Lowest level of a polyomino of 19 squares with repulsive and attractive walls

· · · · · A ·
· · · B C D E
· · · F G H ·
· · I J K L ·
M N O P Q · ·
R S · · · · ·

In the union of these 19 unit squares, a particle has the energy ∫|∇ψ|² + ∮αψ², so that ∂ψ/∂n + αψ = 0 on the boundary. Here α = −1 along the bottom of OPQ; and α = 0.5 on every other wall. Bound the lowest eigenvalue λ, in the continuum, and decide its sign. Where is the coarse lower bound's slack?

Bounds are rounded outwards (lower ones down, upper ones up). Gaps come from the printed numbers.

A constant ψ gives λ ≤ (0.5×23 − 1×3)/19 = 17/38. Along a straight run of squares, the energy per unit probability is at least the lowest level of an interval with the same length and end coefficients.

direction | runs | length | α at the ends | level ≥
along x | A | 1 | 0.5, 0.5 | 0.921
along x | BCDE, IJKL | 4 | 0.5, 0.5 | 0.185
along x | FGH | 3 | 0.5, 0.5 | 0.264
along x | MNOPQ | 5 | 0.5, 0.5 | 0.138
along x | RS | 2 | 0.5, 0.5 | 0.426
along y | ADHL | 4 | 0.5, 0.5 | 0.185
along y | BFJP, CGKQ | 4 | −1, 0.5 | −1.001
along y | E | 1 | 0.5, 0.5 | 0.921
along y | IO | 2 | −1, 0.5 | −1.024
along y | MR, NS | 2 | 0.5, 0.5 | 0.426

No square's two runs are cheaper than O's, so slicing gives λ ≥ −0.886.

From above, try a piecewise bilinear ψ with these corner values:

 ·  ·  ·  ·  ·  0  0  ·
 ·  ·  ·  0  0  0  0  0
 ·  ·  ·  1  1  1  0  0
 ·  ·  2  3  3  2  1  ·
 1  1  4  6  7  4  1  ·
 1  1  5 16 19 15  ·  ·
 1  1  1  ·  ·  ·  ·  ·

Summed over A to S, ∫|∇ψ|² = (0 + 6 + 6 + 4 + 0 + 24 + 16 + 12 + 52 + 76 + 82 + 34 + 0 + 76 + 516 + 754 + 868 + 0 + 64)/6 = 1295/3 and ∫ψ² = (0 + 12 + 12 + 4 + 0 + 156 + 118 + 42 + 532 + 850 + 616 + 160 + 36 + 310 + 2400 + 5560 + 4990 + 36 + 172)/36 = 8003/18. The integral of ψ² is 2153/3 where α = −1 and 454/3 where α = 0.5. So λ ≤ −3786/8003 ≤ −0.4730.

Hersch's method gives each shared edge its own number p, and adds p∫ψ² over that edge to the energy on one side and −p∫ψ² on the other, which changes nothing in total. Each square then separates into intervals with these Robin coefficients at their ends (α at walls), and λ is at least the lowest square's level. The table gives each interval's two coefficients and its ground state, with rounded constants and coordinates measured within the square, and adds up the exact levels, each rounded down.

square | x ends: ground state | y ends: ground state | level ≥
A | (0.5, 0.5): cos(0.960x − 0.48) | (−1.15, 0.5): cosh(1.24(1−y) + 0.43) | 0.921 − 1.527 = −0.606
B | (0.5, 0.01): cos(0.662x − 0.65) | (−0.94, 0.5): cosh(1.03(1−y) + 0.53) | 0.438 − 1.055 = −0.617
C | (−0.01, 0.42): cos(0.597x + 0.017) | (−0.9, 0.5): cosh(0.986(1−y) + 0.56) | 0.355 − 0.972 = −0.617
D | (−0.42, 1.15): sin(0.445(1−x) + 0.37) | (−0.94, 1.15): sinh(0.904(1−y) + 1.1) | 0.198 − 0.817 = −0.619
E | (−1.15, 0.5): cosh(1.24(1−x) + 0.43) | (0.5, 0.5): cos(0.960y − 0.48) | −1.527 + 0.921 = −0.606
F | (0.5, 0.17): cos(0.783x − 0.57) | (−1.09, 0.94): cosh(1.11(1−y) + 1.2) | 0.612 − 1.232 = −0.620
G | (−0.17, 0.42): cos(0.406x + 0.40) | (−0.89, 0.9): sinh(0.888(1−y) + 2.5) | 0.164 − 0.789 = −0.625
H | (−0.42, 0.5): sinh(0.356(1−x) + 0.89) | (−0.75, 0.94): sinh(0.697(1−y) + 0.95) | −0.127 − 0.486 = −0.613
I | (0.5, −0.22): cos(0.394x − 0.90) | (−0.8, 0.5): cosh(0.880(1−y) + 0.65) | 0.155 − 0.774 = −0.619
J | (0.22, 0.08): cos(0.537x − 0.39) | (−0.97, 1.09): sinh(0.950(1−y) + 1.3) | 0.288 − 0.904 = −0.616
K | (−0.08, 1.23): cos(0.865x + 0.092) | (−1.14, 0.89): cosh(1.17(1−y) + 1.0) | 0.749 − 1.370 = −0.621
L | (−1.23, 0.5): cosh(1.31(1−x) + 0.40) | (0.5, 0.75): cos(1.06y − 0.44) | −1.723 + 1.119 = −0.604
M | (0.5, −1.03): cosh(1.12x + 0.48) | (0.18, 0.5): cos(0.789y − 0.22) | −1.250 + 0.622 = −0.628
N | (1.03, −1.41): cosh(1.44x + 0.90) | (1.26, 0.5): cos(1.20y − 0.81) | −2.064 + 1.446 = −0.618
O | (1.41, −0.33): sin(0.670x + 0.44) | (−1, 0.8): cosh(1.03(1−y) + 1.0) | 0.448 − 1.067 = −0.619
P | (0.33, 0.08): cos(0.619x − 0.49) | (−1, 0.97): cosh(1.00(1−y) + 2.0) | 0.382 − 1.010 = −0.628
Q | (−0.08, 0.5): cos(0.577x + 0.14) | (−1, 1.14): sinh(0.979(1−y) + 1.3) | 0.332 − 0.958 = −0.626
R | (0.5, −0.83): cosh(0.912x + 0.62) | (0.5, −0.18): cos(0.456y − 0.83) | −0.832 + 0.207 = −0.625
S | (0.83, 0.5): cos(1.08x − 0.65) | (0.5, −1.26): cosh(1.34y + 0.39) | 1.177 − 1.800 = −0.623

Hence λ ≥ −0.628, set by M and P. Subdividing tightens this. Each row below uses the optimal p on its grid for the lower bound, and Rayleigh–Ritz with piecewise biquadratic functions for the upper one. The best trial state's kinetic energy is 1.16. Graded parts grow as 1:3:5:… from both ends.

parts per side | numbers p | functions | lower | upper | gap/kinetic energy | time
1 | 25 | 103 | −0.624 | −0.586 | 3.3% | 10 ms
2 equal | 126 | 357 | −0.610 | −0.592 | 1.6% | 20 ms
4 graded | 556 | 1321 | −0.6005 | −0.5959 | 0.40% | 60 ms
8 graded | 2328 | 5073 | −0.5977 | −0.5964 | 0.11% | 0.2 s
16 graded | 9520 | 19873 | −0.59686 | −0.59654 | 0.028% | 1.2 s

The attraction pulls λ below zero, which the bilinear trial state is the first to prove.

With undivided squares, the best p makes all 19 levels equal, and their Lagrange multipliers act as probabilities. On the best trial state the 19 inequalities have a total slack of −0.59654 − (−0.624) ≈ 0.027. The shares, uncertified, are:

square | multiplier | trial probability | slack
P | 35.0% | 35.3% | 1.5%
Q | 30.4% | 31.4% | 4.2%
O | 17.7% | 16.2% | 35.0%
J | 4.8% | 5.0% | 0.7%
K | 3.5% | 3.8% | 3.7%
I | 3.3% | 3.1% | 2.6%
N | 2.2% | 1.8% | 21.8%
L | 0.6% | 0.8% | 9.9%
F | 0.6% | 0.7% | 0.3%
S | 0.5% | 0.6% | 19.6%
G | 0.5% | 0.5% | 0.1%
the other eight together | 0.9% | 0.8% | 0.6%